Casimir inequalities for the spin-½ Heisenberg ladder with staggered dimerization

Each cell n ∈ ℤ has spins aₙ and bₙ of length ½ (ħ = 1), and

H = Σₙ [4 bₙ·aₙ₊₁ + 3 aₙ·bₙ₊₁ − 4 aₙ·bₙ].

Bound the ground-state energy per cell, e, in exact rationals by adding angular momenta.

Bounds and percentage ranges are rounded outwards (lower ends down, upper ends up). The gap and percentages come from the printed bounds.

Averaged over n, let x = ⟨bₙ·aₙ₊₁⟩, y = ⟨aₙ·bₙ₊₁⟩ and z = ⟨aₙ·bₙ⟩, so that e = 4x + 3y − 4z. A block here is two groups of spins, with one coupling inside each and one between them. The pairs in a group of total length A add up to [A(A + 1) − Σs(s + 1)]/2, and groups of lengths A ≥ B have a scalar product in [−B(A + 1), AB]. A block's lowest level is a linear inequality on the means, and a linear program combines these.

Single bonds give x ≥ −3/4, y ≥ −3/4 and z ≤ 1/4, so e ≥ −3 − 9/4 − 1 = −25/4 = −6.25.

Blocks of three spins:
- b₂·(a₁ + a₃) ≥ −½×(1 + 1), so x + y ≥ −1 (the last optimum had −3/2).
Then e = x + 3(x + y) − 4z ≥ −3/4 − 3 − 1 = −19/4 = −4.75. An optimal point is x = −3/4, y = −1/4, z = 1/4. Such blocks of four, five or six gain nothing in x, y and z alone.

All two-group blocks of up to six among seven consecutive spins (ordered a₁, b₁, a₂, …), with 9 unknowns, stay at −19/4.

From above, take products of blocks in which two groups at full length are coupled to their least total spin. The projection theorem gives the moments, and a bond between blocks has their product. Periods of 1, 2, 3 and 4 cells were searched.
- Single spins, repeated every two cells: point a₁, b₁ up and a₂, b₂ down. Then x = −1/4, y = −1/4 and z = 1/4, so e ≤ −11/4 = −2.75.
- Pairs, repeated every cell: couple b₁ with a₂ to a singlet, so that ⟨b₁·a₂⟩ = −3/4. Then x = −3/4, y = 0 and z = 0, so e ≤ −3.
- Up to five spins: nothing lower was found.

Numerically, weighted clusters of 13 spins certify e ≥ −3.852 (2 s for the best cluster tried), and a matrix-product state of bond dimension 32 certifies e ≤ −3.790 (0.5 s). The gap between the rational bounds −19/4 and −3 is 1.75, about 46% of |e| ≈ 3.790. By the numerical bounds, the rational lower bound's own error is 51 to 55% of that gap.

The matrix-product state has x = −0.51673, y = −0.30768 and z = 0.20025 (uncertified). Its excess over −19/4 is the sum of each inequality's slack times its multiplier:

inequality | slack | multiplier | product
x ≥ −3/4 | 0.23327 | 1 | 0.2333
x + y ≥ −1 | 0.17559 | 3 | 0.5268
z ≤ 1/4 | 0.04975 | 4 | 0.1990

These products, from the rounded means, add up to 0.9591.